Is there a gap in a four-state chain with the moves 01 ↔ 10, 02 ↔ 20, 13 ↔ 31 and 23 ↔ 32?

Each site of an infinite chain has the states |0⟩, |1⟩, |2⟩, |3⟩, and H = Σhᵢ, where hᵢ acts on 2 consecutive sites as P₁ + P₂ + P₃ + P₄ + P₅, with orthogonal projectors on
P₁: 2|01⟩ − |10⟩
P₂: |02⟩ + 3|20⟩
P₃: |13⟩ − |31⟩
P₄: 3|23⟩ − 2|32⟩
P₅: the span of |12⟩, |30⟩, |33⟩
Bound Δ, the infimum of the positive spectrum over all finite defects and domain walls between zero-energy states.

Lower bounds on the levels εₘ are rounded down.

The moves conserve the counts N(1), N(2) and N(3). Up to period 3, the repeating patterns on which no term acts are 0, 1 and 2.

On 3 sites, h₁+h₂ splits the strings on which it acts into connected classes. Those with the lowest nonzero levels are:
012 102 120: [[18,−4,0], [−4,3,3], [0,3,19]]/10, characteristic polynomial (x − 2)(25x² − 50x + 7), eigenvalues (5 − 3√2)/5, (5 + 3√2)/5, 2
013 031 103: [[13,−5,−4], [−5,5,0], [−4,0,2]]/10, characteristic polynomial x(5x² − 10x + 3), eigenvalues 0, (5 − √10)/5, (5 + √10)/5
021 201 210: [[1,3,0], [3,17,−4], [0,−4,2]]/10, characteristic polynomial x(25x² − 50x + 7), eigenvalues 0, (5 − 3√2)/5, (5 + 3√2)/5
113 131 311: [[1,−1,0], [−1,2,−1], [0,−1,1]]/2, eigenvalues 0, 1/2, 3/2
123 132 312: [[44,−12,0], [−12,21,−13], [0,−13,39]]/26, characteristic polynomial (x − 2)(26x² − 52x + 17), eigenvalues (26 − 3√26)/26, (26 + 3√26)/26, 2
130 301 310: [[15,0,−5], [0,18,−4], [−5,−4,7]]/10, characteristic polynomial (x − 2)(5x² − 10x + 3), eigenvalues (5 − √10)/5, (5 + √10)/5, 2
133 313 331: [[3,−1,0], [−1,2,−1], [0,−1,3]]/2, eigenvalues 1/2, 3/2, 2
213 231 321: [[13,−13,0], [−13,31,−12], [0,−12,8]]/26, characteristic polynomial x(26x² − 52x + 17), eigenvalues 0, (26 − 3√26)/26, (26 + 3√26)/26
223 232 322: [[9,−6,0], [−6,13,−6], [0,−6,4]]/13, eigenvalues 0, 7/13, 19/13

Lower bounds. Let εₘ be the least nonzero level of m consecutive terms with open ends. Terms more than 1 apart commute, so their products are ≥ 0, and ‖h‖ ≤ 1. Squaring the block and adding its translates, as Knabe did, then gives Δ ≥ (mεₘ − 1)/(m − 1), which no length below makes positive. A semidefinite program also looks for a γ for which H² − γH splits into positive m-term pieces and positive distant products, so Δ ≥ γ.
m | largest matrix | εₘ ≥ | in the class of | unknowns in the program | γ | seconds
2 | 3 | 0.1514 | 012 | 7 | fails (≈ −0.51) | 0.04
3 | 6 | 0.0337 | 0012 | 76 | fails (≈ −0.13) | 0.1
4 | 10 | 0.00819 | 00012 | – | not run | 0.2
5 | 20 | 0.00204 | 000012 | – | not run | 0.5
6 | 35 | 0.000513 | 0000012 | – | not run | 1

Upper bounds. H maps a finite defect in such patterns only to other shapes and positions of it, and any positive level among these is at least Δ (z is the Bloch phase per step, tried at ±1). A search of hundreds of defects for low levels gave these examples:
- …000 2 000… only hops, in steps of 1. On it 10H = 10 + 3z + 3z⁻¹. At z = −1 this is 2/5.
- …000 1 000… only hops, in steps of 1. On it 5H = 5 − 2z − 2z⁻¹. At z = 1 this is 1/5.
- …111 3 111… only hops, in steps of 1. On it 2H = 2 − z − z⁻¹. Its rank is 0 at z = 1 but 1 at z = −1. So a band rises continuously from zero, as about 0.50 times the squared change in wave number.

Hence Δ = 0, and no block of any length could give a positive bound.